Two-electron density-matrix bounds for HGeCH with its H1–C–Ge–H2 dihedral at 90°, (6e, 6o)

The model geometry is planar Cs, with these bond lengths in Å: Ge–C 1.71; C–H1 1.09; Ge–H2 1.53. Angles: H1–C–Ge 148°, H2–Ge–C 127°. Dihedral: H1–C–Ge–H2 180°. From there the two halves turn rigidly about Ge–C, until the dihedral H1–C–Ge–H2 is 90°. H is the Coulomb Hamiltonian of 6 electrons in the 6 natural orbitals of a singlet CASSCF/cc-pVDZ solution, with 17 inner orbitals kept full. This finite model is defined by its integrals in double precision, and its lower bounds say nothing about the continuum.

Orbitals (main atomic weights):
1: σ(Ge–C); C 2p 34%, Ge 4p 28%, C 2s 24%
2: π(Ge–C); C 2p 54%, Ge 4p 39%
3: π(Ge–C); Ge 4p 46%, C 2p 39%
4: π*(Ge–C); C 2p 59%, Ge 4p 27%
5: π*(Ge–C); Ge 4p 58%, C 2p 38%
6: σ*(Ge–C); Ge 4p 34%, Ge 4s 23%, C 2s 21%

The determinant Φ with occupations |222000⟩ lies at −2114.1762 hartree. E is H's lowest singlet eigenvalue, in millihartree (mEh) from there, and −E will be called the correlation energy. How closely does each positivity condition bound E, and what does it forbid?

Energy bounds are rounded outwards (lower ones down, upper ones up). The gaps and percentages that follow come from the printed numbers, and are rounded down where marked ≥.

⟨H⟩ is linear in the one- and two-electron density matrices (the moments), so its minimum under conditions that every state obeys is a lower bound, here certified in interval arithmetic. The minimizing moments are called the optimum. With annihilators a, occupations n = a†a and their total N, ⟨B†B⟩ ≥ 0 for any linear combination B of monomials aa (D), a†a† (Q) or a†a (G). For aaa (T1) or a†aa (T2), the three-electron terms cancel in ⟨B†B + BB†⟩ ≥ 0. The moments are spin-invariant, and obey the sum rules ⟨X(N − 6)⟩ = ⟨XS_z⟩ = 0 for X = 1 or a†a. So the 6 electrons form 6 singlet and 9 triplet pairs, as do the 6 holes. The 372 distinct moments fill blocks of these sizes.
operators | size
D, Q, spin 0 | 21
D, Q, spin 1 | 15
G, spin 0 | 36
G, spin 1 | 36
T1, spin 1/2 | 70
T1, spin 3/2 | 20
T2, spin 1/2 | 216
T2, spin 3/2 | 90

H couples Φ by V = 124 mEh to a function with occupations |220200⟩ that lies Δ = 337 above it, so those two alone reach about Δ/2 − √(V² + Δ²/4) = −41. Full CI (175 singlet functions) gives a state Ψ with the leading weights |222000⟩ 0.848, |220200⟩ 0.057, |211110⟩ 0.033, |202020⟩ 0.031, |112011⟩ 0.0067, |200220⟩ 0.0059 and occupations 1.974, 1.876, 1.826, 0.176, 0.122, 0.026. Ψ proves E ≤ −118.034 and is numerically exact, so a lower bound's gap to that is its own slack. Among cheaper upper bounds, CISD (55 functions) gives −104.7, CISDT (120 functions) gives −106.5 and CISDTQ (165 functions) gives −117.68.

In the ladder, Pauli caps each spin orbital at one electron. An eigenvalue is the least value of a condition's mean square over B with coefficients of norm 1, and the last column has those below −10⁻⁵ of the next two conditions, at each optimum.
conditions | E ≥ | gap | gap over −E | seconds | eigenvalues
D | −1473 | 1354.966 | 1148% | 0.1 | Q −2.0, G −5.9
D+Pauli | −1143 | 1024.966 | 868% | 0.1 | Q −0.99, G −3.1
DQ | −614 | 495.966 | 420% | 0.1 | G −1.4, T1 −0.39
DG | −132.91 | 14.876 | 13% | 0.2 | Q −0.071, T1 −0.067
DQG | −127.30 | 9.266 | 7.9% | 0.3 | T1 −0.014, T2 −0.022
DQG+T1 | −121.94 | 3.906 | 3.3% | 0.5 | T2 −0.0066
DQG+T2 | −119.111 | 1.077 | 0.91% | 3.0 | T1 −0.00006
DQG+T1+T2 | −119.109 | 1.075 | 0.91% | 3.1 | –

D alone lets orbital 1 [σ(Ge–C)] hold 2.40 electrons, and Pauli closes 24% of the D gap.

The D+Pauli optimum violates Q, for example on orbital 1 [σ(Ge–C)]. For B = a†₁↑a†₁↓, B†B = (1−n₁↑)(1−n₁↓) = 1 − n₁↑ − n₁↓ + n₁↑n₁↓ has the mean 0.005 in Ψ, but −0.279 in that optimum. In all, Q closes 52% of the D+Pauli gap. Imposing this inequality alone gives E ≥ −1139, or 0.8% of the gain from Q.

The DQ optimum violates G, for example on orbitals 1 [σ(Ge–C)], 2, 3 [π(Ge–C)], 4, 5 [π*(Ge–C)] and 6 [σ*(Ge–C)]. Take B₁ = a†₄↓a₃↓, B₂ = a†₂↓a₅↓ and B₃ = a†₁↑a₆↑.
rounded mean of | Ψ | DQ
B₁†B₁ = n₃↓(1−n₄↓) = n₃↓ − n₃↓n₄↓ | 0.904 | 0.759
B₂†B₂ = (1−n₂↓)n₅↓ = n₅↓ − n₂↓n₅↓ | 0.053 | 0.234
B₃†B₃ = (1−n₁↑)n₆↑ = n₆↑ − n₁↑n₆↑ | 0.011 | 0.152
B₁†B₂ = a†₃↓a₄↓a†₂↓a₅↓ = −a†₂↓a†₃↓a₅↓a₄↓ | −0.030 | −0.418
B₁†B₃ = a†₃↓a₄↓a†₁↑a₆↑ = −a†₁↑a†₃↓a₆↑a₄↓ | 0.047 | 0.311
B₂†B₃ = a†₅↓a₂↓a†₁↑a₆↑ = −a†₁↑a†₅↓a₆↑a₂↓ | −0.010 | 0.081
For B = B₁ + B₂ − B₃, the last column gives ⟨B†B⟩ = 0.759 + 0.234 + 0.152 − 2×0.418 − 2×0.311 − 2×0.081 = −0.475, against 0.834 in Ψ. In all, G closes 98% of the DQ gap. Imposing this 3×3 block alone gives E ≥ −593, or 4.3% of the gain from G.

The DG optimum violates Q, for example on orbitals 3 [π(Ge–C)] and 4 [π*(Ge–C)]. Take B₁ = a†₄↑a†₄↓ and B₂ = a†₃↑a†₃↓.
rounded mean of | Ψ | DG
B₁†B₁ = (1−n₄↑)(1−n₄↓) = 1 − n₄↑ − n₄↓ + n₄↑n₄↓ | 0.891 | 0.883
B₂†B₂ = (1−n₃↑)(1−n₃↓) = 1 − n₃↑ − n₃↓ + n₃↑n₃↓ | 0.067 | 0.061
B₁†B₂ = a₄↓a₄↑a†₃↑a†₃↓ = a†₃↑a†₃↓a₄↓a₄↑ | −0.237 | −0.255
In the last column the cross term's size exceeds the Cauchy–Schwarz limit √(0.883×0.061) = 0.232. For B = B₁ + 3B₂, ⟨B†B⟩ = 0.883 + 9×0.061 − 6×0.255 = −0.098, against 0.072 in Ψ. In all, Q closes 38% of the DG gap. Imposing this 2×2 block alone gives E ≥ −132.74, or 3.0% of the gain from Q. All of Q on these 2 orbitals gives E ≥ −132.72, or 3.4% of that gain.

The DQG optimum violates T1, for example on orbitals 2, 3 [π(Ge–C)] and 4, 5 [π*(Ge–C)]. Take B₁ = a₅↓a₅↑a₂↑ and B₂ = a₅↑a₄↑a₃↓ (braces are anticommutators).
rounded mean of | Ψ | DQG
{B₁†, B₁} = n₂↑n₅↑n₅↓ + (1−n₂↑)(1−n₅↑)(1−n₅↓) = 1 − n₂↑ − n₅↑ − n₅↓ + n₂↑n₅↑ + n₂↑n₅↓ + n₅↑n₅↓ | 0.003 | 0.002
{B₂†, B₂} = n₃↓n₄↑n₅↑ + (1−n₃↓)(1−n₄↑)(1−n₅↑) | 0.005 | −0.001
{B₁†, B₂} = −[n₅↑ + (1−n₅↑)]a†₂↑a†₅↓a₄↑a₃↓ = −a†₂↑a†₅↓a₄↑a₃↓ | −0.002 | −0.006
The last column's −0.001 for B₂ is already impossible, and the cross term makes it worse. For B = B₁ + B₂, ⟨B†B + BB†⟩ = 0.002 − 0.001 − 2×0.006 = −0.011, against 0.004 in Ψ. In all, T1 closes 58% of the DQG gap. Imposing this 2×2 block alone gives E ≥ −126.96, or 6.3% of the gain from T1. All of T1 on these 4 orbitals gives E ≥ −126.19, or 21% of that gain.

The DQG optimum violates T2, for example on orbitals 2, 3 [π(Ge–C)] and 4, 5 [π*(Ge–C)]. Take B₁ = a†₄↓a₅↑a₃↑ and B₂ = a†₃↓a₃↑a₂↑.
rounded mean of | Ψ | DQG
{B₁†, B₁} = n₃↑(1−n₄↓)n₅↑ + (1−n₃↑)n₄↓(1−n₅↑) = n₄↓ − n₃↑n₄↓ + n₃↑n₅↑ − n₄↓n₅↑ | 0.094 | 0.103
{B₂†, B₂} = n₂↑n₃↑(1−n₃↓) + (1−n₂↑)(1−n₃↑)n₃↓ | 0.006 | 0.000
{B₁†, B₂} = −[n₃↑ + (1−n₃↑)]a†₃↓a†₅↑a₄↓a₂↑ = −a†₃↓a†₅↑a₄↓a₂↑ | 0.014 | 0.022
In the last column B₂ has a mean square of about zero, which by Cauchy–Schwarz leaves no room for such a cross term. For B = B₁ − 3B₂, ⟨B†B + BB†⟩ = 0.103 + 9×0.000 − 6×0.022 = −0.029, against 0.064 in Ψ. In all, T2 closes 88% of the DQG gap. Imposing this 2×2 block alone gives E ≥ −126.97, or 4.0% of the gain from T2. All of T2 on these 4 orbitals gives E ≥ −125.94, or 17% of that gain.

The DQG+T1 optimum violates T2, for example on orbitals 2 [π(Ge–C)], 4, 5 [π*(Ge–C)] and 6 [σ*(Ge–C)]. Take B₁ = a†₂↓a₅↑a₂↑, B₂ = a†₆↓a₆↑a₅↑ and B₃ = a†₄↓a₅↑a₄↑.
rounded mean of | Ψ | DQG+T1
{B₁†, B₁} = n₂↑(1−n₂↓)n₅↑ + (1−n₂↑)n₂↓(1−n₅↑) = n₂↓ − n₂↑n₂↓ + n₂↑n₅↑ − n₂↓n₅↑ | 0.01275 | 0.01278
{B₂†, B₂} = n₅↑n₆↑(1−n₆↓) + (1−n₅↑)(1−n₆↑)n₆↓ | 0.00507 | 0.00532
{B₃†, B₃} = n₄↑(1−n₄↓)n₅↑ + (1−n₄↑)n₄↓(1−n₅↑) | 0.00531 | 0.00494
{B₁†, B₂} = −[n₅↑ + (1−n₅↑)]a†₂↑a†₆↓a₆↑a₂↓ = −a†₂↑a†₆↓a₆↑a₂↓ | −0.00118 | −0.00172
{B₁†, B₃} = [n₅↑ + (1−n₅↑)]a†₂↑a†₄↓a₄↑a₂↓ = a†₂↑a†₄↓a₄↑a₂↓ | 0.00408 | 0.00579
{B₂†, B₃} = −[n₅↑ + (1−n₅↑)]a†₄↓a†₆↑a₆↓a₄↑ = −a†₄↓a†₆↑a₆↓a₄↑ | 0.00241 | 0.00331
For B = B₁ + B₂ − 2B₃, the last column gives ⟨B†B + BB†⟩ = 0.01278 + 0.00532 + 4×0.00494 − 2×0.00172 − 4×0.00579 − 4×0.00331 = −0.00198, against 0.01074 in Ψ. In all, T2 closes 72% of the DQG+T1 gap. Imposing this 3×3 block alone gives E ≥ −121.92, or 0.7% of the gain from T2. All of T2 on these 4 orbitals gives E ≥ −121.87, or 2.5% of that gain.

The optima's moments, here and above, are uncertified. In this selection, n with no arrow counts both spins, and S is an orbital's spin.
rounded mean of | Ψ | DQG+T1+T2 | DQG+T1 | DQG | DQ
n₁ | 1.974 | 1.974 | 1.972 | 1.970 | 1.695
n₂ | 1.876 | 1.872 | 1.867 | 1.859 | 1.525
n₃ | 1.826 | 1.824 | 1.823 | 1.812 | 1.525
n₄ | 0.176 | 0.178 | 0.181 | 0.193 | 0.477
n₅ | 0.122 | 0.126 | 0.128 | 0.136 | 0.470
n₆ | 0.026 | 0.027 | 0.029 | 0.030 | 0.308
a†₄↑a†₄↓a₃↓a₃↑ | −0.237 | −0.237 | −0.240 | −0.251 | −0.390
a†₅↑a†₅↓a₂↓a₂↑ | −0.183 | −0.186 | −0.190 | −0.195 | −0.393
a†₆↑a†₆↓a₁↓a₁↑ | −0.063 | −0.064 | −0.068 | −0.080 | −0.253
S₄·S₅ | −0.023 | −0.025 | −0.025 | −0.029 | 0.019
S₂·S₃ | −0.023 | −0.025 | −0.025 | −0.028 | 0.021

So −119.109 ≤ E ≤ −118.034. CISD provably holds at least 104.7/127.30 ≥ 82.2% of the correlation energy by DQG, and 104.7/119.109 ≥ 87.9% by DQG+T1+T2.